Bounds on the magnetization curve of the spin-3/2 Heisenberg antiferromagnet on the bond-decorated hyperhoneycomb lattice, J = (1, 1/4)

Spins 3/2 sit on the infinite hyperhoneycomb lattice with an extra site on every bond. Its 3D cell has ten sites (A1 to A4, B1, B2, C1 to C4), and C1(0,−1,0) is C1 shifted by (0,−1,0) cells. Each cell's twelve bonds form two symmetry classes:
class 1, J₁ = 1: A1–B1, A2–B2, A3–B1, A4–B2 (making three-site paths)
class 2, J₂ = 1/4: A1–C1, A1–C2, A2–C1(0,−1,0), A2–C2, A3–C3(0,0,1), A3–C4(−1,0,1), A4–C3, A4–C4 (making chains)
H = Σ J Sᵢ·Sⱼ − h Σ Sᶻᵢ counts each bond once, with ħ = 1. Bound the ground-state energy per site e at every h ≥ 0, and the field h* at which all spins become polarized.

Decimal bounds and ranges are rounded outwards (lower ends down, upper ends up). Gaps come from the rounded bounds.

Let c₁, c₂ be the mean of ⟨S·S⟩ over each class, and m that of ⟨Sᶻ⟩, which by site letter is m = (2/5)m(A) + (1/5)m(B) + (2/5)m(C). Then e = (2/5)c₁ + (1/5)c₂ − hm. A piece with total spin T has Tᶻ ≤ T, so any rising line under its levels, plotted against T, is an operator inequality in Tᶻ. Averaged over the piece's symmetry copies, it holds for these means in any state. S₁, S₂, … are a piece's spins as listed, and a sum of spins shares its letter with its quantum number.

The bond A1–B1 has levels −15/4, −11/4, −3/4, 9/4 at T = 0, 1, 2, 3, so c₁ ≥ max[−15/4, m(A) + m(B) − 15/4, 2m(A) + 2m(B) − 19/4, 3m(A) + 3m(B) − 27/4].
The bond A1–C1 likewise gives c₂ ≥ max[−15/4, m(A) + m(C) − 15/4, 2m(A) + 2m(C) − 19/4, 3m(A) + 3m(C) − 27/4].
(a) On the two-arm star {B1, A1, A3}, K = S₂+S₃ and T = S₁+K give S₁·K = (1/2)T(T+1) − (1/2)K(K+1) − 15/8. Its lowest level for each T is −9/2, −6, −7/2, 0, 9/2 at T = 1/2, 3/2, 5/2, 7/2, 9/2, and Tᶻ averages to 2m(A) + m(B). So
  2c₁ ≥ max[−6, 5m(A) + (5/2)m(B) − 39/4, 7m(A) + (7/2)m(B) − 49/4, 9m(A) + (9/2)m(B) − 63/4].
(b) The two-arm star {A1, C1, C2} has the levels of (a), and Tᶻ averages to m(A) + 2m(C). So
  2c₂ ≥ max[−6, (5/2)m(A) + 5m(C) − 39/4, (7/2)m(A) + 7m(C) − 49/4, (9/2)m(A) + 9m(C) − 63/4].
(c) On the three-arm star {A1, B1, C1, C2}, K = S₂+S₃+S₄ and T = S₁+K give S₁·K = (1/2)T(T+1) − (1/2)K(K+1) − 15/8. Its lowest level for each T is −15/4, −21/4, −27/4, −33/4, −17/4, 3/4, 27/4 at T = 0, 1, 2, 3, 4, 5, 6, and Tᶻ averages to m(A) + m(B) + 2m(C). So
  c₁ + 2c₂ ≥ max[−33/4, 4m(A) + 4m(B) + 8m(C) − 81/4, 5m(A) + 5m(B) + 10m(C) − 97/4, 6m(A) + 6m(B) + 12m(C) − 117/4].

Minimizing e under these, with c₁ ≤ 9/4, c₂ ≤ 9/4, |m(A)| ≤ 3/2, |m(B)| ≤ 3/2 and |m(C)| ≤ 3/2, gives a broken line:
h | optimal c₁, c₂ | optimal m(A), m(B), m(C) | e ≥
0 to 5/4 | −3, −21/8 | 13/40, 17/40, 59/80 | −69/40 − (51/100)h
5/4 to 7/4 | −3, −7/4 | 1/2, 1/4, 1 | −31/20 − (13/20)h
7/4 to 2 | −3, 0 | 3/4, 0, 11/8 | −6/5 − (17/20)h
2 to 9/4 | −11/4, 0 | 7/10, 3/10, 7/5 | −11/10 − (9/10)h
9/4 to 107/32 | −11/4, 9/20 | 7/10, 3/10, 3/2 | −101/100 − (47/50)h
107/32 to 121/32 | −7/4, 9/8 | 1, 1/2, 3/2 | −19/40 − (11/10)h
121/32 to 71/16 | −3/4, 9/7 | 15/14, 13/14, 3/2 | −3/70 − (17/14)h
71/16 to 81/16 | 0, 27/16 | 5/4, 1, 3/2 | 27/80 − (13/10)h
above 81/16 | 9/4, 9/4 | 3/2, 3/2, 3/2 | 27/20 − (3/2)h
As e is concave in h, and its slope is at least −3/2, only the corners need proof, each by a positive combination of the inequalities. For example:
  h = 0: e = (3/10)c₁ + (1/10)(c₁ + 2c₂) ≥ −9/10 − 33/40 = −69/40
  h = 9/4: e = (7/20)(c₁ − m(A) − m(B)) + (1/20)(c₁ − 2m(A) − 2m(B)) + (1/20)(4c₂ − 9m(A) − 18m(C)) ≥ −21/16 − 19/80 − 63/40 = −25/8
  h = 81/16: e = (9/8)(−m(C)) + (3/20)(c₁ − 3m(A) − 3m(B)) + (1/16)(4c₁ − 18m(A) − 9m(B)) + (1/20)(4c₂ − 9m(A) − 18m(C)) ≥ −27/16 − 81/80 − 63/32 − 63/40 = −999/160

Trial states give upper bounds. In the cone state the spins have azimuth 0° at A1, 0° at A2, 0° at A3, 0° at A4, 180° at B1, 180° at B2, 180° at C1, 180° at C2, 180° at C3, 180° at C4 in every cell, and one polar angle θ. So e ≤ −(27/20) sin²θ + (27/20) cos²θ − (3/2)h cos θ, which is least at cos θ = (5/18)h, up to 1.
State 1 has B1 and B2 down and the rest up: c₁ = −9/4, c₂ = 9/4 and m = 9/10, so e ≤ −9/20 − (9/10)h.
State 2 has all spins up: c₁ = 9/4, c₂ = 9/4 and m = 3/2, so e ≤ 27/20 − (3/2)h.

The pieces are added one at a time below. Gaps are relative to 1.350, the size of the trial energy at h = 0. The last column is what the inequalities allow once e is at most the trial energy, before that is rounded.
h | e ≥ from bonds | with (a) | with (b) | with (c) | e ≤ | gap | m over its saturated value
0 | −2.250 | −1.950 | −1.800 | −1.725 | −1.350 (cone) | 28% | ≤ 0.51
1 | −2.550 | −2.400 | −2.250 | −2.235 | −1.558 (cone) | 50% | ≤ 0.74
2 | −3.050 | −3.050 | −2.900 | −2.900 | −2.250 (state 1) | 48% | 0.17 to 0.87
3 | −3.950 | −3.950 | −3.830 | −3.830 | −3.225 (cone) | 45% | 0.33 to 0.98
4 | −5.050 | −4.965 | −4.900 | −4.900 | −4.650 (state 2) | 19% | 0.58 to 1.00
5 | −6.350 | −6.200 | −6.163 | −6.163 | −6.150 (state 2) | 0.96% | 0.85 to 1.00

Above h = 81/16 the lower bound equals the polarized state's energy, so h* ≤ 81/16. The cone is lower than that state up to h = 18/5. Small tilts εu, with u = −5, −5, −5, −5, 8, 8, 1, 1, 1, 1 on A1, A2, A3, A4, B1, B2, C1, C2, C3, C4, do better. As Σ(uᵢ − uⱼ)² is 676 and 288 by class, they change a cell's energy by ε²/2 times hΣSᵢuᵢ² − ΣJSᵢSⱼ(uᵢ − uⱼ)² = 348h − 1683, which is negative for h < 561/116. So 4.836 ≤ h* ≤ 5.063.